The transverse-field Ising model on an 11-site fragment of the face-centred cubic lattice, at Γ = 0.5

With Pauli matrices on 11 sites, H = C − Γ Σ Xᵢ and C = Σ J ZᵢZⱼ over 20 bonds:
J = −1 on 1–2, 2–5, 2–6, 3–4, 3–7, 3–8, 5–6, 5–7, 5–9, 5–10, 6–8, 6–9, 6–10, 7–8, 7–10, 7–11, 8–10, 8–11, 9–10, 10–11
Bound the lowest energy E₀.

Bounds are rounded outwards (lower ones down, upper ones up), and the values g(b) are rounded down before they are summed. Errors come from the printed bounds.

C is least, −20, in 2 configurations, such as all up. So −20 − 11×0.5 = −25.5 ≤ E₀ ≤ −20. Give each site half of its bonds' energy, of size at most ½Σ|J|. Xᵢ anticommutes with that, so E₀ ≥ −2×√(0.5² + 0.5²) − 4×√(0.5² + 1.5²) − 4×√(0.5² + 2.5²) − √(0.5² + 3²) ≥ −20.979.

No off-diagonal element is positive, so E₀ ≥ min Hψ/ψ over configurations, for any ψ > 0 (Barta). Take ψ = r^(C/2) with r = 0.6. If flipping site i raises C by 2bᵢ, then Hψ/ψ = Σ g(bᵢ) with g(b) = −b/2 − 0.5×0.6ᵇ, which is at least −3.024 at b = 6, −2.539 at 5, −2.065 at 4, −1.608 at 3, −1.18 at 2, −0.8 at 1, −0.5 at 0, −0.334 at −1, −0.389 at −2, −0.815 at −3, −1.859 at −4, −3.931 at −5, −7.717 at −6. The worst configuration at each value of C:
C | configurations | down spins of the worst | Hψ/ψ
−20 | 2 | {} | g(6) + 4g(5) + 4g(3) + 2g(1) ≥ −21.212
−18 | 4 | {1} | g(6) + 4g(5) + 3g(3) + 2g(1) + g(−1) ≥ −19.938
−16 | 6 | {1,4} | g(6) + 4g(5) + 2g(3) + 2g(1) + 2g(−1) ≥ −18.664
−14 | 12 | {2} | g(6) + 2g(5) + 5g(3) + g(1) + g(−1) + g(−3) ≥ −18.091
−12 | 14 | {1,3} | g(6) + 2g(5) + 4g(3) + g(1) + 2g(−1) + g(−3) ≥ −16.817
−10 | 36 | {5} | g(5) + g(4) + 4g(3) + 4g(1) + g(−5) ≥ −18.167
−8 | 82 | {10} | 6g(3) + 4g(1) + g(−6) ≥ −20.565
−6 | 108 | {1,10} | 5g(3) + 4g(1) + g(−1) + g(−6) ≥ −19.291
−4 | 174 | {1,4,10} | 4g(3) + 4g(1) + 2g(−1) + g(−6) ≥ −18.017
−2 | 300 | {2,10} | 3g(3) + 5g(1) + g(−1) + g(−3) + g(−6) ≥ −17.69
0 | 378 | {1,3,10} | 2g(3) + 5g(1) + 2g(−1) + g(−3) + g(−6) ≥ −16.416
2 | 388 | {1,2,3,10} | 7g(1) + 2g(−1) + g(−3) + g(−6) ≥ −14.8
4 | 322 | {2,3,10} | 6g(1) + 2g(−1) + 2g(−3) + g(−6) ≥ −14.815
6 | 172 | {1,4,6,7,9} | 2g(1) + g(0) + 6g(−1) + g(−3) + g(−5) ≥ −8.85
8 | 46 | {2,7,8,9} | g(1) + g(0) + 5g(−1) + 4g(−3) ≥ −6.23
10 | 4 | {2,4,7,8,9} | g(0) + 5g(−1) + 5g(−3) ≥ −6.245
So Barta's bound is E₀ ≥ −21.212.

The eigenvector certifies −20.52901 ≤ E₀ ≤ −20.52900. It has mean X ≈ 0.19, and weight ≈ 0.86 on the 2 minima of C. Optimized Barta and Rayleigh bounds, with sizes counted after symmetry, and errors from that upper end relative to the 0.529 that it gains below −20:
  log ψ ∝ C (1 parameter): −21.184 (124%) and −20.311 (41%)
  a weight per bond (7 parameters): −20.656 (24%) and −20.405 (23%)
  + ZᵢZⱼ at distance 2 (14 parameters): −20.558 (5.5%) and −20.507 (4.2%)
  + all ZᵢZⱼ (22 parameters): −20.546 (3.2%) and −20.5195 (1.8%)
  + any function of each bᵢ (31 parameters, 0.2 s): −20.5329 (0.74%) and −20.5278 (0.23%)
Minimizing ⟨H⟩ subject only to ⟨O†O⟩ ≥ 0 needs no enumeration. It gives −20.591 (12%; 71 moments) with O spanned by 1 and single Paulis, −20.591 (12%; 159 moments) with bond ZZ too and −20.52926 (0.049%; 977 moments, 0.7 s) with all bond strings.

The two simple lower bounds at other fields, each retuned:
Γ | anticommutation ≥ | r | Barta ≥ | E₀ ≤
0.25 | −20.27 | 0.53 | −20.47 | −20.13
1 | −23.38 | 0.674 | −23.23 | −22.03
3 | −39.37 | 0.8318 | −37.67 | −35.74
10 | −112.15 | 0.9489 | −111.23 | −110.55